The Hartree–Fock weight in triplet AsH, from energy moments

AsH has a bond of 1.54 Å, with z pointing from As to H. Ĥ is the Coulomb Hamiltonian of 6 electrons (28 more are frozen) in 10 orbitals: 7σ² 8σ² 4π² of Hartree–Fock (ROHF) in cc-pVTZ, and the 6 virtual combinations with the largest summed exchange integrals with them. Its rounded integrals define a finite-basis problem, not the continuum one. Energies are in mEh, with totals counted from E(ROHF) = −2234.801 Eh. The spin-averaged Fock levels are 7σ −750 (80% on As), 8σ −439 (66% on As), 4π −154 (100% on As), 9σ 610 (55% on As), 2δ 871, 5π 887 and 10σ 1182. Percentages are uncertified weights of orbitals on atoms and, below, of vectors in excitations i → a of the ROHF determinant (only the largest are listed).

ψ is the lowest of 1746 ³A₂ states (in C₂v), with energy E₀. Bound w = |⟨Φ|ψ⟩|², for the ROHF determinant Φ, from its Lanczos coefficients a_k (diagonal) and b_k, which encode its energy moments, and a sharp floor under the second level. Bounds are rounded outwards. Widths are taken from the printed bounds; other table entries, intermediate steps and diagnostics use unrounded values.

As exceptions, (V/D)², the share of the variance and the share of the slack come from the printed numbers.

The second ³A₂ level (89% 8σ → 9σ), rounded down, is β = 561. A verified Cholesky factorization of Ĥ − β plus a rank-one term proves that only ψ lies below it (this step needs the whole matrix, and is not timed below). So w is Φ's whole weight below 561. These are the heaviest excitations in ψ, each with the norm V and mean energy D of its part of ĤΦ, and the first-order weight (V/D)² (all uncertified):
excitation | coupling V | energy D | (V/D)² | weight in ψ
7σ → 2δ | 117 | 1281 | 0.0083 | 0.0071
8σ² → 9σ² | 115 | 1510 | 0.0058 | 0.0054
7σ 8σ → 4π 5π | 86 | 1489 | 0.0033 | 0.0026
8σ → 2δ | 55 | 1026 | 0.0029 | 0.0026
7σ → 9σ | 56 | 997 | 0.0032 | 0.0025

Their V² make up 36% of the variance, b₁² = 333.03². With a₁ = 0, Cantelli's inequality gives w ≥ 561²/(561² + 333.03²) ≈ 0.739. Next, a₂ = 1940.86, so the Ritz values are 970.43 ∓ √(970.43² + 333.03²) = −55.55 and 1996.41. As E₀ is below the first, averaging (Ĥ − 1996.41)² in Φ gives w ≤ (333.03² + 1996.41²)/2051.96² ≈ 0.973 (Gauss). For the other side, the pivots of the Lanczos matrix minus β start from d₁ = −561, with d₂ = 1940.86 − 561 + 333.03²/561 = 1577.6. Closing the chain with a* = β + b₂²/d₂ = 561 + 627.84²/1577.6 = 810.9 makes β an eigenvalue, with the levels −70.9, 561 and 2261.6 (Gauss–Radau) and the lowest eigenvector (1, −0.2128, 0.1515). No spectrum with these moments has less weight below β (Chebyshev–Markov–Stieltjes), so w ≥ 1/(1 + 0.2128² + 0.1515²) ≈ 0.936.

Repeating this for 8 steps (39 ms to find a_k and b_k), the lowest levels also enclose E₀ (Lehmann, Ritz). The last column uses the uncertified w = 0.96458:
k | a_k | b_k | d_k | a* | E₀ ≥ | E₀ ≤ | w ≥ | w ≤ | width/(1 − w)
1 | 0 | 333 | −561 | 363 | −197.7 | 0 | 0.739 | 1 | 7.4
2 | 1941 | 628 | 1578 | 811 | −70.9 | −55.5 | 0.936 | 0.973 | 1.0
3 | 2635 | 1123 | 1825 | 1252 | −62.5 | −59.8 | 0.9587 | 0.9672 | 0.24
4 | 3225 | 1348 | 1973 | 1482 | −61.14 | −60.57 | 0.9631 | 0.9655 | 0.068
5 | 3417 | 1553 | 1936 | 1808 | −60.90 | −60.75 | 0.96417 | 0.96489 | 0.020
6 | 4173 | 1840 | 2366 | 1992 | −60.838 | −60.795 | 0.96447 | 0.96472 | 0.0071
7 | 3828 | 1786 | 1836 | 2298 | −60.825 | −60.810 | 0.964554 | 0.964642 | 0.0025
8 | 3655 | 1662 | 1357 | 2597 | −60.8216 | −60.8172 | 0.964572 | 0.964604 | 0.00090

At k = 3, 69% of the slack is in the lower bound, whose spectrum puts 0.014 at 561. The true second level has 0.00083, and the heaviest excited levels have 0.0031 at 1011 (72% 7σ → 9σ), 0.0036 at 1445 (38% 7σ → 10σ) and 0.0028 at 1625 (29% 4π² → 5π²), uncertified. Lowering β to 250 or 64 would leave w ≥ 0.941 or 0.847. Knowing E₀ = −60.82 would give Eckart's w ≥ 561/621.82 ≈ 0.902, and Gordon's w ≤ 1/(1 + (60.82/333.03)²) ≈ 0.968, and then [0.9598, 0.9653] at k = 2, [0.96378, 0.96475] at k = 3 and [0.96441, 0.96464] at k = 4.

Varying As–H, with new orbitals each time:
As–H | b₁ | a₂ | b₂ | β | w ≥ (Cantelli) | w at k = 2 | w later | heaviest excitation
1.30 Å | 348 | 2295 | 749 | 779 | 0.833 | [0.954, 0.979] | [0.9695, 0.9715] at k = 4 | 0.59% 7σ → 2δ
1.54 Å | 333 | 1941 | 628 | 561 | 0.739 | [0.936, 0.973] | [0.9631, 0.9655] at k = 4 | 0.71% 7σ → 2δ
1.80 Å | 324 | 1726 | 609 | 377 | 0.575 | [0.895, 0.969] | [0.9527, 0.9575] at k = 4 | 1.1% 8σ² → 9σ²
2.10 Å | 318 | 1601 | 641 | 237 | 0.356 | [0.807, 0.965] | [0.9402, 0.9435] at k = 6 | 2.2% 8σ² → 9σ²
2.50 Å | 314 | 1519 | 685 | 129 | 0.144 | [0.624, 0.962] | [0.9136, 0.9185] at k = 8 | 4.0% 8σ² → 9σ²

So w falls at each step from 1.30 Å to 2.50 Å.